Which operators carry a lower bound: two empty orbitals and two lone pairs of BeF⁻ at 1.25 Å

BeF⁻, with its nuclei 1.25 Å apart along z. We keep 4 electrons in 6 localized RHF/cc-pVDZ orbitals, and freeze the other 10. Filled in the mean field: 1 = py(F), 2 = s(Be). Empty: 3 = px(Be), 4 = py(Be), 5 = outer sp(Be), 6 = outer πy(Be–F). Outer orbitals lie beyond the valence shells.

Let a_p and b_p remove an up and a down electron from orbital p, and E_pq = a_p†a_q + b_p†b_q. Then H = Σ h_pq E_pq + ½ Σ (pq|rs) (E_pq E_rs − δ_qr E_ps) is defined by these rounded integrals, with h_pq = h_qp and (pq|rs) = (qp|rs) = (rs|pq). Any others are set to zero. That can drop small repulsion integrals, apart from their mean field, which we add to h. With that and the rounding, this H is only a model of the active space. Energies are in millihartree.
h11 = −1737, h22 = −808, h33 = −819, h44 = −803, h55 = −454, h66 = −100, h14 = 124, h16 = 199, h25 = 179, h46 = −82
(11|11) = 830, (11|22) = 240, (11|33) = 343, (11|44) = 359, (11|55) = 228, (11|66) = 637, (22|22) = 321, (22|33) = 310, (22|44) = 310, (22|55) = 313, (22|66) = 255, (33|33) = 366, (33|44) = 330, (33|55) = 300, (33|66) = 322, (44|44) = 366, (44|55) = 301, (44|66) = 341, (55|55) = 324, (55|66) = 241, (66|66) = 534
(12|12) = 3, (13|13) = 5, (14|14) = 52, (16|16) = 140, (23|23) = 58, (24|24) = 58, (25|25) = 62, (26|26) = 13, (34|34) = 18, (35|35) = 20, (36|36) = 5, (45|45) = 23, (46|46) = 52, (56|56) = 5
(11|14) = −145, (11|16) = −191, (11|25) = −54, (11|46) = 148, (22|14) = 16, (22|16) = −4, (22|25) = −70, (22|46) = −23, (33|14) = −4, (33|16) = −28, (33|25) = −79, (33|46) = 13, (44|14) = 2, (44|16) = −28, (44|25) = −80, (44|46) = 10, (55|14) = 16, (55|16) = −6, (55|25) = −77, (55|46) = −24, (66|14) = −90, (66|16) = −125, (66|25) = −55, (66|46) = 100
(12|24) = 12, (12|45) = −5, (13|34) = 3, (13|36) = −2, (14|16) = 71, (14|25) = −7, (14|46) = −39, (15|24) = −5, (15|45) = 4, (16|25) = 3, (16|46) = −52, (23|35) = −19, (24|26) = −19, (24|45) = −22, (24|56) = 6, (25|46) = 6, (26|45) = 7, (26|56) = −4, (45|56) = −8

E₀ is the lowest energy of this finite-basis H for 4 electrons with total spin 0. ⟨H⟩ is linear in the moments γ_pq = ⟨E_pq⟩ and Γ(pq|rs) = ⟨E_pq E_rs⟩ − δ_qr γ_ps, the spin-free one- and two-electron reduced density matrices (RDMs). As H is real, we can take the state to be real, with γ_pq = γ_qp and Γ(pq|rs) = Γ(rs|pq) = Γ(qp|sr). Minimizing ⟨H⟩ over all values of the moments that meet a chosen set of necessary conditions is a semidefinite program, and gives a lower bound (the variational 2-RDM method, or bootstrap).

Our operators are the excitations E_pq, the triplet excitations M_pq = √6 b_p†a_q, the singlet pairs S_pq = b_q a_p + b_p a_q, the triplet pairs T_pq = √6 a_q a_p, the hole pairs S† and T†, and c_p = √2 a_p and c†. The square roots only clear fractions. Averaging a state over all directions of its spin leaves γ and Γ unchanged, so we always do so, for trial states too. Then γ and Γ determine the averages of our operators' products. Normal ordering gives
⟨E_pq†E_rs⟩ = δ_pr γ_qs + Γ(qp|rs)
⟨M_pq†M_rs⟩ = 3δ_pr γ_qs − Γ(qp|rs) − 2Γ(qs|rp)
⟨S_pq†S_rs⟩ = Γ(pr|qs) + Γ(ps|qr)
⟨T_pq†T_rs⟩ = Γ(pr|qs) − Γ(ps|qr)

The N-representability conditions that we impose are:
- Sum rules, two for the number of electrons and one for the total spin: R = Σ γ_pp − 4, R_pq = Σ_r Γ(pq|rr) − 3γ_pq and V_pq = Σ_r Γ(pr|rq) are zero.
- Box bounds: 0 ≤ γ_pp ≤ 2, 0 ≤ Γ(pp|qq) ≤ 4, and any other γ is within ±1 and Γ within ±2.
- ⟨A†A⟩ ≥ 0 for each single operator A above.
- The square O†O has ⟨O†O⟩ ≥ 0 for every real combination O of the operators in a chosen basis, so that their moment matrix ⟨A†B⟩ is positive semidefinite. It has a block for each type of operator, and the constant 1 counts as type E. Complete blocks give the P (S, T), Q (S†, T†) and G (E, M) conditions.

This H is small enough to diagonalize, so we do that first. To make a trial state, we take the main kets of the exact lowest state, and optimize and round their amplitudes. This trial state, which we don't normalize, gives an upper bound. In its kets, pq creates the singlet pair a_p†b_q† + a_q†b_p†, and pp creates a_p†b_p†.
ψ = 200|11 22⟩ − 27|11 44⟩ − 24|11 33⟩ − 16|11 55⟩ − 9|22 66⟩ − 7|22 44⟩ − 7|22 46⟩ + 5|11 46⟩ − 3|11 25⟩ + 2|14 22⟩ + 2|44 66⟩ − |11 66⟩ − |12 45⟩ + |33 66⟩
Its energy is U ≈ −3018.924, and its correlation energy, counted from its first ket, is 34. The orbitals hold 1.99, 1.92, 0.03, 0.04, 0.01 and 0.01 electrons. By the gap we mean U minus the lower bound, and by a gain or loss a rise or fall of the lower bound. We also use E₀ to judge our progress and decide when to stop.

We start with all 157 operators in the basis. The bound is then −3019.676, and the gap is 0.752. Adding the T1 and T2 conditions as well, ⟨O†O + OO†⟩ ≥ 0 for every cubic O, would leave 0.441. The question is which of our operators the bound needs, if we let the gap grow to a limit of about 4.0. Choices are made before rounding, and ties or very near ties are broken arbitrarily. Gains, losses and computed bounds follow from the rounded gaps, so a very small gain or loss shows as zero. Moments, matrix entries, weights and other diagnostics are each rounded from unrounded values, so they can disagree in the last digits, or show as zero when small. Numbers are computed in floating point unless they are called proved. Proved bounds are rounded outwards, and the windows between them come from the printed numbers, as do percentages. By the minimizer we mean the optimal moments, taken near their analytic centre if they aren't unique.

Leaving aside the smallest blocks:
block | operators | gap without it | gap with no other block
E | 37 | 2.013 | 44.6
M | 36 | 1.965 | 80.9
S | 21 | 5.26 | 1120
S† | 21 | 1.219 | 1587
T | 15 | 1.078 | 7034
T† | 15 | 0.752 | 7034

The dual solution is a certificate: it writes ⟨H⟩ as the bound plus nonnegative terms, such as weighted squares. A term's slack is its value in ψ, so the slacks add up to the gap and show where the bound, or ψ, falls short. In a tight certificate, an operator's square can therefore have a large weight only if the operator nearly annihilates ψ. A certificate's split into squares isn't unique, so squares that we quote in different places can come from different splits.

These are some of the certificate's main squares:
weight | operator | slack
514 | E16 + 0.25 E14 + 0.06 E61 − 0.05 E11 + … | 0.16
158 | S11† − 0.37 S16† − 0.34 S14† + 0.06 S46† + … | 0.09
119 | S66 + 0.81 S46 − 0.41 S16 + 0.2 S44 + … | 0.08
63 | M25 − 0.09 M14 − 0.09 M11 − 0.08 M52 + … | 0.04
59 | S33 + 0.71 S44 − 0.65 S46 + 0.24 S22 + … | 0.06
To see why E16 and E61 go together, note that E16|22 66⟩ = E61|11 22⟩. These kets have amplitudes −9 and 200 in ψ, so they cancel in E16 + 0.045 E61. Its square averages to 0.0024 in ψ, against 0.0064 for E16 alone.
Note that S11†|22 46⟩ = 2 S46†|11 22⟩. These kets have amplitudes −7 and 200 in ψ, so they cancel in S11† + 0.07 S46†. Its square averages to 0.013 in ψ, against 0.022 for S11† alone.
Since S66 takes an electron from the nearly empty outer πy(Be–F), it nearly annihilates ψ, and its square averages to only 0.0083 there.

Losses from leaving out sum rules instead: the R_pp → 0.000; the other R_pq → 0.000; the spin rules → 0.444; all but R → 0.969.

We first remove the whole of blocks T†, c and c†, which leaves a gap of 0.752. We then try removing each operator in turn, and drop E13, E21, E23, E32, E35, E51, E53, E65, E66, M12, M21, M23, M32, M33, M35, M51, M53, M56, M65, S13, S15, S23, S26, S34, S35, S36, S12†, S13†, S15†, S23†, S24†, S25†, S26†, S34†, S35†, S36†, S45†, S56†, T23 and T35, which add little. That leaves a gap of 0.765. From here we remove one operator at a time. Removing an operator is like adding an infinite ε to its diagonal entry in the moment matrix. As ε grows, the bound falls at the rate Z, the operator's diagonal entry in the certificate's Gram matrix. But Z shrinks as other operators take over, at first over the range r = −Z/(dZ/dε). So Zr is a rough guide to the loss. It is usually too low, and far too low if the others can't take over fully. One extra solve gives Z and r for every operator, from the interior-point solver's Hessian on the central path at a barrier weight of gap/200. The first time, we try every removal by solving again. After that we try the four with the least Zr, five at random, and those that lost least when last tried. We take the one that loses least, and the tables show it with a random sample of the others that we tried.

Next we remove these, with the gap after each: M54 → 0.771; M45 → 0.771; M26 → 0.776; M15 → 0.777; M24 → 0.777; M42 → 0.777; M62 → 0.777; M13 → 0.781; M31 → 0.788; M63 → 0.792; M34 → 0.792; M36 → 0.792; M43 → 0.792; S55† → 0.796.

With 76 operators left, the gap is 0.796. We try 15 removals, and show 7.
operator | Z | r | Zr | loss
E31 | 0.0093 | 1.2 | 0.011 | 0.018
E62 | 0.025 | 0.65 | 0.016 | 0.021
E63 | 1.5 | 0.018 | 0.027 | 0.050
S33† | 0.0057 | 1.3 | 0.007 | 0.010
T13 | 0.24 | 0.076 | 0.018 | 0.024
T16 | 286 | 0.0013 | 0.37 | 0.211
T46 | 4.8 | 0.0018 | 0.009 | 0.011
We remove S33†, which puts a singlet pair into px(Be). That makes S22 matter more: its loss rises from 11.25 to 113.2.

Next we remove T46, which leaves a gap of 0.817.

With 74 operators left, the gap is 0.817. We try 11 removals, and show 8.
operator | Z | r | Zr | loss
E15 | 5.4 | 0.0019 | 0.010 | 0.031
E22 | 34 | 0.0013 | 0.044 | 0.079
E62 | 0.029 | 0.70 | 0.020 | 0.019
E64 | 1.4 | 0.019 | 0.027 | 0.030
S11 | 0.84 | 0.14 | 0.12 | 10.46
S24 | 3.1 | 0.0034 | 0.011 | 0.013
S55 | 53 | 0.0015 | 0.080 | 51.6
S22† | 0.064 | 0.070 | 0.004 | 0.306
We remove S24, which takes a singlet pair from s(Be) and py(Be).
The new minimizer has Γ(25|46) = −0.0007 (0.0000 in ψ; coefficient 12 in ⟨H⟩, counting every term with this moment) and Γ(26|45) = −0.0005 (0.0000 in ψ; coefficient 14 in ⟨H⟩). For A = S56 and B = S24,
⟨A†A⟩ = Γ(55|66) + Γ(56|65) = 0.00003
⟨A†B⟩ = Γ(25|46) + Γ(26|45) = −0.00127, ⟨B†B⟩ = Γ(22|44) + Γ(24|42) = 0.0032
So O = A + 0.4B has ⟨O†O⟩ = −0.00047, against 0.00079 in ψ.

Next we remove these, with the gap after each: E26 → 0.847; E62 → 0.857; E31 → 0.875.

With 70 operators left, the gap is 0.875. We try 12 removals, and show 5.
operator | Z | r | Zr | loss
E11 | 3.7 | 0.0057 | 0.021 | 0.026
E15 | 7.0 | 0.0017 | 0.012 | 0.034
M55 | 24 | 0.00082 | 0.020 | 0.034
M64 | 3.0 | 0.035 | 0.11 | 0.324
T56 | 20 | 0.0045 | 0.090 | 0.059
We remove E11, which counts the electrons in py(F). That makes the constant matter more: its loss rises from 0.045 to 0.135.

Next we remove E64, which leaves a gap of 0.931.

With 68 operators left, the gap is 0.931. We try 12 removals, and show 9.
operator | Z | r | Zr | loss
E15 | 6.4 | 0.0017 | 0.011 | 0.028
E46 | 11 | 0.0024 | 0.026 | 0.060
M22 | 49 | 0.012 | 0.59 | 2.38
M61 | 0.17 | 0.25 | 0.043 | 0.128
S56 | 18 | 0.0038 | 0.068 | 0.037
S14† | 37 | 0.0058 | 0.21 | 0.356
S16† | 43 | 0.0032 | 0.14 | 0.189
S22† | 0.12 | 0.060 | 0.007 | 0.300
T12 | 0.0050 | 3.7 | 0.019 | 0.030
We remove E15, which moves an electron from outer sp(Be) to py(F). That makes the constant matter more: its loss rises from 0.142 to 0.239.
The new minimizer has Γ(15|24) = 0.022 (0.010 in ψ; coefficient −10 in ⟨H⟩) and Γ(15|42) = 0.0001 (−0.0013 in ψ; coefficient −10 in ⟨H⟩). For A = E15, B = E24 and C = E42,
⟨A†A⟩ = γ55 + Γ(15|51) = 0
⟨A†B⟩ = Γ(15|42) = 0.0001, ⟨B†B⟩ = γ44 + Γ(24|42) = 0.0367
⟨A†C⟩ = Γ(15|24) = 0.022, ⟨B†C⟩ = Γ(24|24) = −0.258, ⟨C†C⟩ = γ22 + Γ(24|42) = 1.91
So O = A − 0.7B − 0.1C has ⟨O†O⟩ = −0.0036, against 0.00065 in ψ.

Next we remove these, with the gap after each: T12 → 0.987; T13 → 1.016.

With 65 operators left, the gap is 1.016. We try 10 removals, and show 6.
operator | Z | r | Zr | loss
E46 | 12 | 0.0023 | 0.028 | 0.076
E54 | 6.0 | 0.012 | 0.072 | 0.097
E63 | 1.1 | 0.017 | 0.019 | 0.032
S22† | 0.10 | 0.066 | 0.007 | 0.274
S46† | 0.68 | 1.1 | 0.75 | 0.994
T15 | 1.4 | 0.024 | 0.034 | 0.042
We remove E63, which moves an electron from px(Be) to outer πy(Be–F).
The new minimizer has Γ(34|43) = −0.0019 (0.0000 in ψ; coefficient 18 in ⟨H⟩) and Γ(34|34) = 0.0330 (0.0310 in ψ; coefficient 18 in ⟨H⟩). For A = E43, B = E34, C = E36 and D = E63,
⟨A†A⟩ = γ33 + Γ(34|43) = 0.02853
⟨A†B⟩ = Γ(34|34) = 0.03296, ⟨B†B⟩ = γ44 + Γ(34|43) = 0.04002
⟨A†C⟩ = Γ(34|36) = −0.00532, ⟨B†C⟩ = γ46 + Γ(34|63) = −0.00311, ⟨C†C⟩ = γ66 + Γ(36|63) = 0.0057
⟨A†D⟩ = Γ(34|63) = −0.0021, ⟨B†D⟩ = Γ(34|36) = −0.0053, ⟨C†D⟩ = Γ(36|36) = 0.0033, ⟨D†D⟩ = γ33 + Γ(36|63) = 0.028
So O = A − 0.8B + 0.6C − 0.1D has ⟨O†O⟩ = −0.00048, against 0.00061 in ψ.

Next we remove these, with the gap after each: S56 → 1.082; S12 → 1.109; S45 → 1.109.

With 61 operators left, the gap is 1.109. We try 10 removals, and show 5.
operator | Z | r | Zr | loss
E22 | 17 | 0.0027 | 0.046 | 0.244
M44 | 54 | 0.0028 | 0.15 | 0.227
M64 | 3.6 | 0.064 | 0.23 | 1.298
S22† | 0.11 | 0.068 | 0.007 | 0.278
T34 | 13 | 0.0034 | 0.044 | 0.019
We remove T34, which takes a triplet pair from px(Be) and py(Be).
The new minimizer has Γ(33|46) = 0.004 (0.000 in ψ; coefficient 26 in ⟨H⟩) and Γ(34|63) = −0.0019 (0.0000 in ψ; coefficient 0 in ⟨H⟩). For A = T36 and B = T34,
⟨A†A⟩ = Γ(33|66) − Γ(36|63) = 0.0028
⟨A†B⟩ = Γ(33|46) − Γ(34|63) = 0.0057, ⟨B†B⟩ = Γ(33|44) − Γ(34|43) = 0.0056
So O = A − 0.8B has ⟨O†O⟩ = −0.0027, against 0.00014 in ψ.

Next we remove T36, which leaves a gap of 1.128.

With 59 operators left, the gap is 1.128. We try 9 removals, and show 6.
operator | Z | r | Zr | loss
E36 | 7.3 | 0.0035 | 0.026 | 0.039
E46 | 16 | 0.0018 | 0.029 | 0.067
M44 | 64 | 0.0032 | 0.20 | 0.307
S22† | 0.10 | 0.076 | 0.008 | 0.275
T15 | 1.4 | 0.023 | 0.032 | 0.056
T45 | 38 | 0.0052 | 0.20 | 0.256
We remove E36, which moves an electron from outer πy(Be–F) to px(Be).
The new minimizer has Γ(34|43) = −0.0027 (0.0000 in ψ; coefficient 18 in ⟨H⟩) and Γ(34|34) = 0.0329 (0.0310 in ψ; coefficient 18 in ⟨H⟩). For A = E43, B = E34 and C = E36,
⟨A†A⟩ = γ33 + Γ(34|43) = 0.0276
⟨A†B⟩ = Γ(34|34) = 0.03289, ⟨B†B⟩ = γ44 + Γ(34|43) = 0.0392
⟨A†C⟩ = Γ(34|36) = −0.0053, ⟨B†C⟩ = γ46 + Γ(34|63) = −0.0032, ⟨C†C⟩ = γ66 + Γ(36|63) = 0.0065
So O = A − 0.8B + 0.4C has ⟨O†O⟩ = −0.0011, against 0.0017 in ψ.

Next we remove these, with the gap after each: E46 → 1.227; T15 → 1.297; E34 → 1.412; E43 → 1.412.

With 54 operators left, the gap is 1.412. We try 9 removals, and show 7.
operator | Z | r | Zr | loss
E42 | 0.10 | 0.59 | 0.059 | 4.03
E45 | 48 | 0.0058 | 0.28 | 0.571
E52 | 0.61 | 0.53 | 0.32 | 1.70
M11 | 95 | 0.010 | 1.0 | 76.7
M61 | 0.20 | 0.51 | 0.10 | 0.167
S11† | 174 | 0.11 | 19 | 6.16
S22† | 0.34 | 0.11 | 0.037 | 0.201
We remove M61, which moves an electron from py(F) to outer πy(Be–F) and flips its spin. That makes the constant matter more: its loss rises from 0.307 to 0.443.
The new minimizer has Γ(15|56) = −0.0018 (0.0000 in ψ; coefficient 0 in ⟨H⟩) and Γ(16|16) = −0.095 (−0.090 in ψ; coefficient 140 in ⟨H⟩). For A = M16, B = M55, C = M61 and D = M41,
⟨A†A⟩ = 3γ66 − 2Γ(11|66) − Γ(16|61) = 0.0181
⟨A†B⟩ = −2Γ(15|56) − Γ(16|55) = 0.0031, ⟨B†B⟩ = 3γ55 − 3Γ(55|55) = 0.004
⟨A†C⟩ = −3Γ(16|16) = 0.284, ⟨B†C⟩ = −2Γ(15|56) − Γ(16|55) = 0.003, ⟨C†C⟩ = 3γ11 − 2Γ(11|66) − Γ(16|61) = 5.95
⟨A†D⟩ = −3Γ(14|16) = 0.200, ⟨B†D⟩ = −Γ(14|55) − 2Γ(15|54) = 0.00, ⟨C†D⟩ = −2Γ(11|46) − Γ(14|61) = 0.02, ⟨D†D⟩ = 3γ11 − 2Γ(11|44) − Γ(14|41) = 5.85
So O = A − 0.4B − 0.05C − 0.03D has ⟨O†O⟩ = −0.0038, against 0.00081 in ψ.

With 53 operators left, the gap is 1.579. We try 16 removals, and show 8.
operator | Z | r | Zr | loss
E12 | 16 | 0.021 | 0.34 | 0.555
E42 | 0.089 | 0.59 | 0.053 | 4.00
E54 | 7.2 | 0.016 | 0.12 | 0.214
E55 | 15 | 0.013 | 0.20 | 0.366
M52 | 0.47 | 2.4 | 1.1 | 2.29
M64 | 4.0 | 0.12 | 0.48 | 2.29
S22† | 0.43 | 0.17 | 0.073 | 0.338
T26 | 14 | 0.068 | 1.0 | 109.9
We remove E54, which moves an electron from py(Be) to outer sp(Be). That makes S44 matter more: its loss rises from 46.3 to 92.0.
The new minimizer has Γ(12|54) = 0.011 (0.002 in ψ; coefficient −10 in ⟨H⟩). For A = E45, B = E12 and C = E54,
⟨A†A⟩ = γ55 + Γ(45|54) = 0.015
⟨A†B⟩ = Γ(12|54) = 0.0108, ⟨B†B⟩ = γ22 + Γ(12|21) = 0.008
⟨A†C⟩ = Γ(45|45) = 0.023, ⟨B†C⟩ = Γ(12|45) = 0.001, ⟨C†C⟩ = γ44 + Γ(45|54) = 0.044
So O = A − 0.8B − 0.5C has ⟨O†O⟩ = −0.0084, against 0.0078 in ψ.

With 52 operators left, the gap is 1.793. We try 9 removals, and show 7.
operator | Z | r | Zr | loss
1 | 50 | 0.0035 | 0.18 | 0.405
E24 | 5.7 | 0.011 | 0.063 | 0.198
E25 | 83 | 0.0040 | 0.33 | 12.99
M16 | 9.2 | 0.0057 | 0.052 | 8.10
S22† | 0.39 | 0.15 | 0.059 | 0.250
T25 | 76 | 0.00034 | 0.026 | 0.072
T26 | 15 | 0.070 | 1.1 | 109.8
We remove T25, which takes a triplet pair from s(Be) and outer sp(Be).
The new minimizer has Γ(15|62) = 0.005 (0.000 in ψ; coefficient 0 in ⟨H⟩), Γ(12|65) = −0.005 (0.000 in ψ; coefficient 0 in ⟨H⟩), Γ(11|66) = 0.003, Γ(16|61) = −0.001, Γ(22|55) = 0.001 and Γ(25|52) = 0.001. For O = T25 + 0.8 T16,
⟨O†O⟩ = [Γ(22|55) − Γ(25|52)] + 0.64[Γ(11|66) − Γ(16|61)] + 1.6[Γ(12|65) − Γ(15|62)] = 0.0000 + 0.0026 − 0.0160 = −0.0134, against 0.0014 in ψ.

With 51 operators left, the gap is 1.865. We try 11 removals, and show 5.
operator | Z | r | Zr | loss
E24 | 8.5 | 0.011 | 0.094 | 0.204
E42 | 0.20 | 0.52 | 0.10 | 3.96
E55 | 15 | 0.013 | 0.20 | 0.341
E56 | 8.1 | 0.011 | 0.089 | 3.93
S14 | 8.6 | 0.024 | 0.21 | 69.0
We remove E24, which moves an electron from py(Be) to s(Be). That makes S44 matter more: its loss rises from 92.0 to 187.7.
The new minimizer has Γ(24|56) = 0.116 (0.00 in ψ; coefficient 12 in ⟨H⟩), γ22 = 1.92, γ44 = 0.044, γ66 = 0.008, Γ(24|24) = −0.263, Γ(24|42) = −0.002, Γ(24|65) = 0.001 and Γ(56|65) = 0.000. For O = E56 − 0.8 E24 − 0.2 E42,
⟨O†O⟩ = [γ66 + Γ(56|65)] + 0.64[γ44 + Γ(24|42)] + 0.04[γ22 + Γ(24|42)] − 1.6Γ(24|65) − 0.4Γ(24|56) + 0.32Γ(24|24) = 0.008 + 0.027 + 0.077 − 0.002 − 0.046 − 0.084 = −0.020, against 0.025 in ψ.

With 50 operators left, the gap is 2.069. We try 10 removals, and show 6.
operator | Z | r | Zr | loss
E22 | 9.5 | 0.016 | 0.15 | 0.309
E44 | 10 | 0.016 | 0.16 | 0.302
E55 | 14 | 0.014 | 0.20 | 0.337
M14 | 7.6 | 0.020 | 0.15 | 1.89
M16 | 7.7 | 0.0071 | 0.055 | 8.07
S16 | 101 | 0.0021 | 0.21 | 8.81
We remove E44, which counts the electrons in py(Be).

Next we remove these, with the gap after each: E22 → 2.486; E12 → 2.649.

With 47 operators left, the gap is 2.649. We try 14 removals, and show 8.
operator | Z | r | Zr | loss
1 | 0.26 | 0.80 | 0.21 | 0.318
E45 | 1.1 | 0.014 | 0.015 | 0.010
E55 | 0.87 | 0.055 | 0.048 | 23.77
E61 | 0.87 | 0.47 | 0.41 | 0.97
M22 | 62 | 0.0080 | 0.50 | 265.2
M25 | 67 | 0.053 | 3.6 | 36.9
M41 | 0.13 | 8.6 | 1.1 | 1.61
T24 | 28 | 0.040 | 1.1 | 135.1
We remove E45, which moves an electron from outer sp(Be) to py(Be).
The new minimizer has Γ(24|56) = 0.12 (0.00 in ψ; coefficient 12 in ⟨H⟩). For A = E56, B = E45 and C = E42,
⟨A†A⟩ = γ66 + Γ(56|65) = 0.0080
⟨A†B⟩ = Γ(45|65) = −0.0052, ⟨B†B⟩ = γ55 + Γ(45|54) = 0.016
⟨A†C⟩ = Γ(24|56) = 0.1238, ⟨B†C⟩ = γ25 + Γ(24|45) = −0.024, ⟨C†C⟩ = γ22 + Γ(24|42) = 1.92
So O = A + 0.2B − 0.06C has ⟨O†O⟩ = −0.00081, against 0.014 in ψ.

Next we remove the constant, which leaves a gap of 2.972.

With 45 operators left, the gap is 2.972. We try 11 removals, and show 7.
operator | Z | r | Zr | loss
E42 | 0.067 | 3.8 | 0.25 | 3.76
E55 | 0.88 | 0.061 | 0.054 | 23.67
E61 | 0.82 | 0.51 | 0.42 | 0.96
M11 | 82 | 0.010 | 0.82 | 76.7
M52 | 0.56 | 3.0 | 1.7 | 2.20
S14 | 7.6 | 0.033 | 0.25 | 69.7
S11† | 165 | 0.18 | 30 | 27.3
We remove E61, which moves an electron from py(F) to outer πy(Be–F). That makes S11 matter more: its loss rises from 17.95 to 26.8.
The new minimizer has Γ(16|33) = 0.016 (0.000 in ψ; coefficient −56 in ⟨H⟩). For A = E16, B = E33, C = E61 and D = E41,
⟨A†A⟩ = γ66 + Γ(16|61) = 0.0074
⟨A†B⟩ = Γ(16|33) = 0.0158, ⟨B†B⟩ = γ33 + Γ(33|33) = 0.073
⟨A†C⟩ = Γ(16|16) = −0.101, ⟨B†C⟩ = Γ(16|33) = 0.02, ⟨C†C⟩ = γ11 + Γ(16|61) = 1.98
⟨A†D⟩ = Γ(14|16) = −0.070, ⟨B†D⟩ = Γ(14|33) = 0.02, ⟨C†D⟩ = Γ(14|61) = 0.01, ⟨D†D⟩ = γ11 + Γ(14|41) = 1.95
So O = A − 0.2B + 0.05C + 0.04D has ⟨O†O⟩ = −0.0043, against 0.0024 in ψ.

Every removal that we try now would take the gap past our limit, so we stop. A check of all the removals shows that the cheapest, of T14, would raise it to 4.58. We end with these 44 operators, for which the bound is −3022.85 and the gap is 3.93:
Block E: E14, E16, E25, E33, E41, E42, E52, E55, E56
Block M: M11, M14, M16, M22, M25, M41, M44, M46, M52, M55, M64, M66
Block S: S11, S14, S16, S22, S25, S33, S44, S46, S55, S66
Block S†: S11†, S14†, S16†, S22†, S44†, S46†, S66†
Block T: T14, T16, T24, T26, T45, T56

Losses don't add. Two operators that can stand in for each other lose more together than the sum, and two that need each other lose less. We try a random 40 of the 523 pairs that share an orbital or a block. These are the three that lose most relative to the sum, the two that lose least, and two more at random:
A | B | without A | without B | without both
M11 | S11† | 76.7 | 28.4 | 436
M25 | M64 | 38.2 | 2.87 | 86.5
M46 | S46 | 10.19 | 76.8 | 309
S25 | S33 | 249.0 | 299 | 473
S25 | T26 | 249.0 | 122.0 | 371
S46 | T45 | 76.8 | 203.5 | 279.9
T26 | T56 | 122.0 | 146.0 | 158.8

The sum-of-squares certificate for the conditions that we chose, rounded to rational numbers and verified in exact arithmetic, proves E₀ ≥ −3022.86. These are some of its main squares:
weight | operator | slack
350 | S46 + 0.68 S66 − 0.29 S16 + 0.07 S11 + … | 0.14
236 | M66 + 0.51 M44 + 0.44 M46 + 0.39 M11 + … | 0.02
156 | S11† − 0.54 S16† − 0.52 S14† + 0.06 S46† + … | 0.11
130 | S66 + 0.64 S44 + 0.1 S22 + 0.08 S11 + … | 0.15
99 | S33 + 0.14 S22 + 0.04 S55 + 0.03 S44 + … | 0.21
84 | M25 + 0.13 M44 − 0.13 M55 − 0.08 M52 + … | 0.41
Note that S46|22 46⟩ = S11|11 22⟩. These kets have amplitudes −7 and 200 in ψ, so they cancel in S46 + 0.035 S11. Its square averages to 0.0027 in ψ, against 0.0073 for S46 alone.

With the trial state, we have proved −3022.86 ≤ E₀ ≤ −3018.92, a window of 3.94, or 12% of ψ's correlation energy. Our earlier diagonalization gave E₀ ≈ −3019.36, so the lower bound is off by 3.50 and the upper by 0.44.